Replacing the long-range repulsion in an acyclic C₉H₁₁ radical by a short-range lower bound

The molecule is C₉H₁₁, with the SMILES [CH2]C(=C)C=CC=CC=C. Its nine carbons, numbered in that order, have one π orbital each, and the eight bonds are 1–2–3, 4–5–6–7–8–9 and 2–4. The Hamiltonian is H = −t Σ hᵢⱼ + U Σ nᵢ↑nᵢ↓ + Σ Vᵢⱼ(nᵢ − 1)(nⱼ − 1), where hᵢⱼ = Σσ (c†ᵢσ cⱼσ + h.c.) hops along a bond. Here t = 2.4 eV and U = 8 eV. The geometry is idealized as flat, with bonds of 1.4 Å and 120° angles; 1–2–4–5, 2–4–5–6, 4–5–6–7, 5–6–7–8 and 6–7–8–9 are trans. The last sum has each pair of atoms once. At r Å apart, Vᵢⱼ is the screened form U/(2√(1 + 0.6117r²)) rounded to 0.01 eV, which at the shortest distances gives 2.70 eV at 1.40 Å, 1.87 eV at 2.42 Å and 1.66 eV at 2.80 Å.

E₀ is the lowest energy of this finite Pariser–Parr–Pople model with nine π electrons. How much of the repulsion can a short-range model keep, while staying below it as an operator?

Bounds are rounded outwards (lower ones down, upper ones up), and the uniform repulsion W is rounded down. Errors come from the printed numbers.

Up to one-body terms the repulsion is ½Σᵢⱼ Vᵢⱼnᵢnⱼ, with Vᵢᵢ = U. Some of its rows are:
atom 1: 8.00, 2.70, 1.87, 1.87, 1.31, 1.02, 0.82, 0.69, 0.59
atom 2: 2.70, 8.00, 2.70, 2.70, 1.87, 1.31, 1.02, 0.82, 0.69
atom 3: 1.87, 2.70, 8.00, 1.87, 1.66, 1.16, 0.98, 0.78, 0.68
atom 4: 1.87, 2.70, 1.87, 8.00, 2.70, 1.87, 1.31, 1.02, 0.82
atom 5: 1.31, 1.87, 1.66, 2.70, 8.00, 2.70, 1.87, 1.31, 1.02
atom 6: 1.02, 1.31, 1.16, 1.87, 2.70, 8.00, 2.70, 1.87, 1.31
atom 7: 0.82, 1.02, 0.98, 1.31, 1.87, 2.70, 8.00, 2.70, 1.87
atom 8: 0.69, 0.82, 0.78, 1.02, 1.31, 1.87, 2.70, 8.00, 2.70

Put xᵢ = nᵢ − 1, so that Σxᵢ = 0; all eigenvalues below are on such neutral vectors. If V − W is positive semidefinite on them, dropping ½x·(V − W)x can only lower the energy. This is Onsager's argument, and it leaves the repulsion W and a one-body potential. The simpler model's ground state, tried in the full H, also gives an upper bound. A uniform on-site W can be as large as V's least eigenvalue, 4.754 eV, whose charge pattern is (0.19, −0.67, 0.28, 0.50, −0.39, 0.17, −0.07, 0.0002, −0.02). With W = 4.75 eV, the dropped term's mean in H's numerical ground state is spread over V's eigenvectors as follows.

eigenvalue v | ⟨x²⟩ along it | ½(v − 4.75)⟨x²⟩
4.754 | 0.5319 | 0.001
4.876 | 0.5258 | 0.033
5.021 | 0.4531 | 0.061
5.430 | 0.4273 | 0.145
6.126 | 0.2190 | 0.151
6.170 | 0.2140 | 0.152
7.885 | 0.1201 | 0.188
11.097 | 0.0450 | 0.143

A small semidefinite program then chooses, for each of three ranges, a W that is positive semidefinite on neutral vectors and makes that mean nearly least, and V − W ⪰ 0 is checked exactly after rounding. The table has each entry where some W isn't 0.

atom or pair | V | W on-site | W up to one bond | W up to two bonds
1 | 8.00 | 6.12 | 5.64 | 7.18
2 | 8.00 | 4.17 | 6.18 | 6.91
3 | 8.00 | 5.66 | 6.25 | 6.43
4 | 8.00 | 5.20 | 5.33 | 6.37
5 | 8.00 | 4.40 | 4.88 | 5.63
6 | 8.00 | 4.97 | 5.72 | 5.79
7 | 8.00 | 4.86 | 5.01 | 6.63
8 | 8.00 | 4.51 | 5.50 | 6.82
9 | 8.00 | 5.71 | 6.77 | 6.98
1–2 | 2.70 | 0 | 0.84 | 1.80
2–3 | 2.70 | 0 | 0.95 | 1.46
2–4 | 2.70 | 0 | 0.63 | 1.39
4–5 | 2.70 | 0 | 0.10 | 0.75
5–6 | 2.70 | 0 | 0.38 | 0.68
6–7 | 2.70 | 0 | 0.36 | 0.97
7–8 | 2.70 | 0 | 0.12 | 1.49
8–9 | 2.70 | 0 | 0.93 | 1.66
1–3 | 1.87 | 0 | 0 | 0.74
1–4 | 1.87 | 0 | 0 | 0.81
2–5 | 1.87 | 0 | 0 | 0.29
3–4 | 1.87 | 0 | 0 | 0.46
4–6 | 1.87 | 0 | 0 | 0.22
5–7 | 1.87 | 0 | 0 | 0.22
6–8 | 1.87 | 0 | 0 | 0.33
7–9 | 1.87 | 0 | 0 | 0.86

Each interacting model's energy is certified by Barta's inequality in Lieb's cone of spin-reflection-positive states, in about 0.2 s. The best determinant found gives −13.830 eV, which is 1.512 eV above the last row's upper bound. Errors are measured from that bound, as shares of this correlation energy.

W | largest eigenvalue of V − W | dropped term's mean in H's state | Σ⟨nᵢ↑nᵢ↓⟩ in the simpler model | E₀ ≥ | E₀ ≤ | lower bound's error
none (Hartree) | 11.10 | 6.898 | 2.12 | −24.604 | −12.834 | 613%
uniform on-site | 6.35 | 0.874 | 1.39 | −16.291 | −15.257 | 63%
on-site | 6.08 | 0.617 | 1.35 | −16.010 | −15.284 | 44%
up to one bond | 4.38 | 0.345 | 1.32 | −15.708 | −15.319 | 24%
up to two bonds | 1.41 | 0.124 | 1.28 | −15.470 | −15.340 | 8.5%
all of V | 0.00 | 0.000 | 1.27 | −15.343 | −15.342 | –

Cutting V off in the fluctuations x, while keeping the one-body potential, isn't safe. Taking U alone or U and the bonds' Vᵢⱼ as W leaves least eigenvalues of −3.25 and −3.47 eV in V − W, and gives energies of about −12.504 and −15.192 eV, both above E₀.